Four electrons on a ring with a barrier

Four electrons (ħ = m = 1) move in the continuum on a ring of circumference 8, with −4 ≤ x ≤ 4, in the potential v(x) = χ[−0.5, 0.5], where χ is 1 on its interval and 0 elsewhere. They have the softened Coulomb repulsion w(r) = 1/√(r² + 0.0625) along the chord r = (8/π)|sin(πΔx/8)|. E is the lowest singlet without flux. What does a flux Φ of half a quantum do?

Bounds, including those on w and one-electron levels, are rounded outwards (lower ones down, upper ones up). Gaps come from the printed numbers.

The lowest one-electron levels are:
Φ | orbital | free wavenumber | energy to first order in v | certified at least
0 | 1 | 0 | 0 + 0.125 | 0.056
0 | 2, 3 | ±(1/4)π | 0.308 + 0.125 ± 0.113 | 0.319, 0.516
0 | 4, 5 | ±(1/2)π | 1.234 + 0.125 ± 0.080 | 1.273, 1.467
½ | 1, 2 | ±(1/8)π | 0.077 + 0.125 ± 0.122 | 0.079, 0.228
½ | 3, 4 | ±(3/8)π | 0.694 + 0.125 ± 0.098 | 0.717, 0.926
Dropping w gives E ≥ 2 × 0.056 + 2 × 0.319 = 0.750, and w ≥ w(8/π) ≥ 0.390 for each of six pairs raises that to 3.090.

A preliminary trial state gives E ≤ 5.11. Bazley's inequality w ≥ P[P(w + c)⁻¹P]⁻¹P − c holds for any projection P and shift c > 0. If P keeps the orbital products with energy under the cutoff 5.11 + 6c, all others stay at or above 5.11, and a finite matrix gives the bound. Projected singly, the pairs in the orbitals (1,1,2,2), even or odd under exchange, would trade means for harmonic means:
pair | number | ⟨w⟩ | 1/⟨1/(w + 0.3)⟩ − 0.3
(1,1) even | 1 | 1.051 | 0.726
(1,2) odd | 3 | 0.940 − 0.445 ≈ 0.495 | 0.470
(1,2) even | 1 | 0.940 + 0.445 ≈ 1.385 | 0.974
(2,2) even | 1 | 1.072 | 0.692
First order is about 0.750 + 1.051 + 3 × 0.495 + 1.385 + 1.072 ≈ 5.743. The cutoff 6.91 keeps 175 singlets and gives 5.003. The best trial state's main configurations in the first eight orbitals have these uncertified weights.
orbitals | energy | in that matrix's lowest state | in the best trial state
(1,1,2,2) | 2 × 0.056 + 2 × 0.319 = 0.750 | 0.6990 | 0.6637
(1,2,3,4) | 0.056 + 0.319 + 0.516 + 1.273 = 2.164 | 0.0602 | 0.0690
(1,2,2,3) | 0.056 + 2 × 0.319 + 0.516 = 1.210 | 0.0622 | 0.0630
(1,1,3,3) | 2 × 0.056 + 2 × 0.516 = 1.144 | 0.0430 | 0.0456
(2,2,3,3) | 2 × 0.319 + 2 × 0.516 = 1.670 | 0.0441 | 0.0452
(1,2,2,5) | 0.056 + 2 × 0.319 + 1.467 = 2.161 | 0.0168 | 0.0198
(1,1,2,4) | 2 × 0.056 + 0.319 + 1.273 = 1.704 | 0.0133 | 0.0132
all others | – | 0.0614 | 0.0805

Rayleigh–Ritz gives upper bounds, and gaps are relative to w's effect, 4.32.
c | cutoff | states | lower | upper | gap | time
0.3 | 6.91 | 175 | 5.003 | 5.081 | 1.8% | 90 ms
1 | 11.11 | 483 | 5.040 | 5.069 | 0.67% | 0.22 s
2 | 17.11 | 1181 | 5.054 | 5.066 | 0.28% | 1.1 s
At the fixed cutoff 11.11, c = 0.05 gives 5.023, c = 0.5 gives 5.033, c = 1 gives 5.040 and c = 1.1 gives only the omitted states' 11.11 − 6 × 1.1 = 4.51. Altogether 5.054 ≤ E ≤ 5.066.

The same method encloses the other states.
state | bound without w | main orbitals and weight | lower | upper | minus E
lowest triplet at Φ = 0 | 0.947 | (1,1,2,3), 81% | 5.0149 | 5.0247 | [−0.0511, −0.0293]
lowest quintet at Φ = 0 | 2.164 | (1,2,3,4), 98% | 5.6130 | 5.6155 | [0.5470, 0.5615]
lowest singlet at Φ = ½ | 0.614 | (1,1,2,2), 76% | 4.866 | 4.878 | [−0.200, −0.176]
lowest triplet at Φ = ½ | 1.103 | (1,1,2,3), 76% | 5.1865 | 5.1961 | [0.1205, 0.1421]
lowest quintet at Φ = ½ | 1.950 | (1,2,3,4), 99% | 5.4074 | 5.4098 | [0.3414, 0.3558]
The flux lowers the ground state by between 0.1369 and 0.1587. The ground state is a triplet at Φ = 0 and a singlet at Φ = ½.

Other repulsions give:
w | ground state at Φ = 0 | at Φ = ½ | shift
0.1/√(r² + 0.0625) | singlet [1.2408, 1.2422] | singlet [1.0910, 1.0922] | [−0.1512, −0.1486]
0.25/√(r² + 0.0625) | singlet [1.9382, 1.9455] | singlet [1.7729, 1.7795] | [−0.1726, −0.1587]
0.5/√(r² + 0.0625) | singlet [3.032, 3.048] | singlet [2.851, 2.866] | [−0.197, −0.166]
1.5/√(r² + 0.0625) | triplet [6.834, 6.861] | singlet [6.732, 6.756] | [−0.129, −0.078]